Free energy of the three-state Potts model with couplings of both signs on the kagome lattice with two types of bond

The infinite kagome lattice has sites A, B and C in each cell (x,y). With a bare letter meaning cell 0, the bonds of type 1 are the translates of A–B, A–B(−1,0), A–C and A–C(0,−1); those of type 2 are the translates of B–C and B–C(1,−1). Each site has one of the colours a, b, c, and δᵢⱼ is 1 for equal colours and 0 otherwise. The Boltzmann weight has a factor (5/2)^δᵢⱼ for each bond of type 1 and (1/3)^δᵢⱼ for each bond of type 2. Z sums these weights on a box of N sites with free boundaries. Bound p = lim (ln Z)/N, which is −βf per site.

Bounds are rounded outwards (lower ones down, upper ones up). Gaps and percentages come from the printed numbers.

The best product state found is uniform. By Gibbs–Bogoliubov, p is at least any state's entropy plus its mean log weight, here ln 3 + (4/9) ln(5/2) + (2/9) ln(1/3), so p ≥ 1.2617.

Order the sites by y, then x, then letter, and write the weight as a product of one factor W per site, which depends on that site and on a few earlier ones, its shield. Summing over the last site turns its W into a number R(shield), and so on backwards, so each site multiplies Z by between min R and max R. Moving a positive factor from some sites in one W to their translates in another leaves p unchanged, and can make R more even. Each site is numbered 0, and its shield 1, 2, … is the first k of its list.
A: B(−1,0), C(0,−1), C(1,−1), C(−1,0), C(2,−1), C(−2,0), C(3,−1), C(−3,0)
B: A, C(1,−1), C(2,−1), C(−1,0), C(3,−1), C(−2,0), C(4,−1), C(−3,0)
C: B, A, C(−1,0), C(2,−1), C(−2,0), C(1,−1), C(3,−1), C(−3,0)
Shield states are listed up to permuting the colours.

With nothing moved, only the sites that interact with site 0 matter.
A: W = (5/2)^(δ₀₁ + δ₀₂), so R(aa) = 25/4 + 2 = 33/4, R(ab) = 2×5/2 + 1 = 6.
B: W = (5/2)^δ₀₁ · (1/3)^δ₀₂, so R(aa) = 5/6 + 2 = 17/6, R(ab) = 5/2 + 1/3 + 1 = 23/6.
C: W = (5/2)^δ₀₂ · (1/3)^δ₀₁, so R(aa) = 5/6 + 2 = 17/6, R(ab) = 1/3 + 5/2 + 1 = 23/6.
Hence 6 × 17/6 × 17/6 ≤ e^(3p) ≤ 33/4 × 23/6 × 23/6, and 1.291 ≤ p ≤ 1.600.

At k = 2, move factors from 1,2 of A to 0,2 of B and 1,2 of C to 0,1 of B.
A: W = (5/2)^(δ₀₁ + δ₀₂) · (8/11)^δ₁₂, and R = 50/11 + 2×8/11 = 6 always.
B: W = (5/2)^δ₀₁ · (1/3)^δ₀₂ · (11/8)^δ₀₂ · (11/15)^δ₀₁, so R(aa) = 121/144 + 2 = 409/144, R(ab) = 11/6 + 11/24 + 1 = 79/24.
C: W = (5/2)^δ₀₂ · (1/3)^δ₀₁ · (15/11)^δ₁₂, so R(aa) = 25/22 + 2×15/11 = 85/22, R(ab) = 1/3 + 5/2 + 1 = 23/6.
Hence 6 × 409/144 × 23/6 ≤ e^(3p) ≤ 6 × 79/24 × 85/22, and 1.393 ≤ p ≤ 1.445.

At k = 3, move factors from 1,2 of A to 0,2 of B; 1,3 of A to 0,3 of B; 2,3 of A to 3,0 of C; 1,2 of B to 0,3 of A; 2,3 of B to 3,0 of C and 1,2 of C to 0,1 of B.
A: W = (5/2)^(δ₀₁ + δ₀₂) · (8/11)^δ₁₂ · (47/45)^(δ₁₃ + δ₂₃) · (31/36)^δ₀₃, so R(aaa) = 4.2698 + 2×0.7934 ≈ 5.857, R(aab) = 4.5455 + 0.6263 + 0.7273 ≈ 5.899, R(aba) = R(abb) = 2.2485 + 2.6111 + 1.0444 = 5.904, R(abc) = 2×2.500 + 0.861 = 5.861.
B: W = (5/2)^δ₀₁ · (1/3)^δ₀₂ · (11/8)^δ₀₂ · (45/47)^δ₀₃ · (36/31)^δ₁₂ · (72/73)^δ₂₃ · (25/34)^δ₀₁, so R(aaa) = 0.9239 + 2×1.1454 ≈ 3.215, R(aab) = 0.9784 + 1.1119 + 1.1613 ≈ 3.252, R(aba) = 1.760 + 0.458 + 1 = 3.218, R(abb) = 1.813 + 0.433 + 0.986 = 3.232, R(abc) = 1.8382 + 0.4583 + 0.9574 ≈ 3.254.
C: W = (5/2)^δ₀₂ · (1/3)^δ₀₁ · (45/47)^δ₀₃ · (73/72)^δ₀₃ · (34/25)^δ₁₂, so R(aaa) = 1.100 + 2×1.360 = 3.820, R(aab) = 1.1333 + 1.3202 + 1.3600 ≈ 3.814, R(aba) = 0.324 + 2.500 + 1 = 3.824, R(abb) = 0.333 + 2.427 + 1 = 3.760, R(abc) = 0.333 + 2.500 + 0.971 = 3.804.
Hence, rounding outwards, 5.856 × 3.214 × 3.760 ≤ e^(3p) ≤ 5.905 × 3.255 × 3.824, and 1.419 ≤ p ≤ 1.433.

Next, arbitrary moved factors are optimized for each side separately, the lower one by a local search. The upper bound is then the Markov entropy decomposition, which replaces the entropy per site by that of a site given its shield. Gaps are relative to Δ = p − 1.2617, the gain over uniformly random states, which is 0.166 at the midpoint of the best bounds.
k | shield states | p ≥ | p ≤ | gap/Δ | time
2 | 6 | 1.393 | 1.444 | 31% | 0.07 s
3 | 15 | 1.4244 | 1.4306 | 3.7% | 0.08 s
4 | 42 | 1.4257 | 1.4293 | 2.2% | 0.1 s
5 | 123 | 1.4274 | 1.4285 | 0.66% | 0.1 s
6 | 366 | 1.42790 | 1.42812 | 0.13% | 0.2 s
7 | 1,095 | 1.428007 | 1.428055 | 0.029% | 1 s
8 | 3,282 | 1.428025 | 1.428041 | 0.0096% | 14 s

Adding C(1,−1) for A, C(2,−1) for B and C(−1,0) for C at k = 3 divides the gap by 8.2, while adding C(−1,0) for A, C(−1,0) for B and C(2,−1) for C at k = 4 removes 42% of it. The Bethe approximation, 1.4717, lies 26% of Δ above the best upper bound. At k = 6, the upper bound is 1.600 with nothing moved, no better with one-site factors, 1.42933 with pairs, 1.42813 with triples and 1.42812 with four-site factors, as with all factors.

The local distribution that attains the k = 8 upper bound has, uncertified, ⟨δᵢⱼ⟩ = 0.480 on type 1 and ⟨δᵢⱼ⟩ = 0.186 on type 2, against 0.333 and 0.333 in the product state. With the weight (1/3)^(δᵢⱼ) changed to w^(δᵢⱼ), w = 100/303 gives p ≤ 1.426810 and w = 101/300 gives p ≤ 1.429282. As p is convex in ln w, with slope (2/3)⟨δᵢⱼ⟩ on type 2, chords to p ≥ 1.428025 prove 0.1831 ≤ ⟨δᵢⱼ⟩ ≤ 0.1895, averaged over bonds of type 2.